Intensity-dependent Rabi model: bounds on ⟨a†a⟩

A doublet (σz = ±1, σ₊ = σ₋† = |↑⟩⟨↓|) couples to an untruncated oscillator a. In units of a's quantum,
H = a†a + σz + 0.25(a√(a†a) + √(a†a)a†)(σ₊ + σ₋).
Enclose ⟨a†a⟩ in the lowest of the states that H connects to |0,↓⟩ (no quanta).

Bounds are rounded outwards (lower ones down, upper ones up), and pivots are rounded down. Widths come from the printed numbers.

a√(a†a)σ₊ annihilates |0,↓⟩, and √(a†a)a†σ₊ and √(a†a)a†σ₋ alternately generate |0,↓⟩, |1,↑⟩, |2,↓⟩, |3,↑⟩, |4,↓⟩, …. In this chain d(n) = ⟨n|H|n⟩ and β(n) = ⟨n−1|H|n⟩², counting sites from 0.
|2j,↓⟩: d(2j) = 2j − 1, β(2j) = 0.0625(2j)².
|2j+1,↑⟩: d(2j+1) = (2j+1) + 1 = 2j + 2, β(2j+1) = 0.0625(2j+1)².
Thus d = −1, 2, 1, 4, 3, 6, 5, 8, … and β = 0, 0.0625, 0.25, 0.5625, 1, 1.5625, 2.25, 3.0625, ….

The lowest state is a trial state for H + εa†a, whose lowest level therefore obeys E(ε) ≤ E(0) + ε⟨a†a⟩. So E(0) is needed from above, and E(±ε) from below. The state ψ = (100, −9, 2) has Σψ² = 10085 and Σdψ² = −10000 + 162 + 4 = −9834, and the links subtract 2(900√0.0625 + 18√0.25) ≥ 468, so ⟨H⟩ ≤ (−9834 − 468)/10085 ≤ −1.0215. Its own value of a†a, (81 + 8)/10085 ≈ 0.00882, is no bound.

For ε = 0.05, d(2j) = 2.1j − 1 and d(2j+1) = 2.1j + 2.05. For any weight q > 0, a link can lower the energy by at most qψ(n)² + (β/q)ψ(n−1)², by a completed square. So H ≥ diag R, with R(n) = d(n) − q(n) − β(n+1)/q(n+1) and q(0) = 0. The weights q(2j) = 0.625(2j) and q(2j+1) = 0.625(2j+1) give
R(2j) = 2.1j − 1 − 0.625(2j) − 0.1(2j+1) = 0.65j − 1.1,
R(2j+1) = 2.1j + 2.05 − 0.625(2j+1) − 0.1(2j+2) = 0.65j + 1.225.
Beyond site 3, R(n) ≥ R(4) = 0.2 ≥ x = −1.0214, so there the pivots of H − x, eliminated inwards by p(n) = d(n) − x − β(n+1)/p(n+1), are at least q(n). From q(4) = 2.5, rounding down:
p(3): 5.1714 − 1/2.5 → 4.7714
p(2): 2.1214 − 0.5625/4.7714 → 2.0035
p(1): 3.0714 − 0.25/2.0035 → 2.9466
p(0): 0.0214 − 0.0625/2.9466 → 0.0001
All are positive, so E(0.05) ≥ −1.0214.

For ε = −0.05, d(2j) = 1.9j − 1 and d(2j+1) = 1.9j + 1.95. The same q gives R(2j) = 0.45j − 1.1 and R(2j+1) = 0.45j + 1.125. Beyond site 3, R(n) ≥ R(4) = −0.2 ≥ x = −1.0222, and from q(4) = 2.5:
p(3): 4.8722 − 1/2.5 → 4.4722
p(2): 1.9222 − 0.5625/4.4722 → 1.7964
p(1): 2.9722 − 0.25/1.7964 → 2.833
p(0): 0.0222 − 0.0625/2.833 → 0.0001
So E(−0.05) ≥ −1.0222.

Hence ⟨a†a⟩ ≥ (−1.0214 + 1.0215)/0.05 = 0.002 and ⟨a†a⟩ ≤ (−1.0215 + 1.0222)/0.05 = 0.014. With more digits in the energies, and ⟨a†a⟩ ≈ 0.00849 as the scale:
last site kept | ε | lower | upper | width/⟨a†a⟩
1 | ±0.1 | −0.008 | 0.023 | 3.7
1 | ±0.01 | −0.14 | 0.16 | 35
1 | ±0.001 | −1.45 | 1.47 | 344
3 | ±0.1 | 0.0080 | 0.0091 | 0.13
3 | ±0.01 | 0.0079 | 0.0091 | 0.14
3 | ±0.001 | 0.0035 | 0.0135 | 1.2
7 | ±0.1 | 0.00807 | 0.00898 | 0.11
7 | ±0.01 | 0.008443 | 0.008534 | 0.011
7 | ±0.001 | 0.0084839 | 0.0084931 | 0.0011

The curvature −E″(0) ≈ 0.0090 adds about 0.0090|ε| to the width at small ε, while errors in the energies are divided by |ε|. From the row with last site 7 and ε = ±0.001, 0.0084839 ≤ ⟨a†a⟩ ≤ 0.0084931.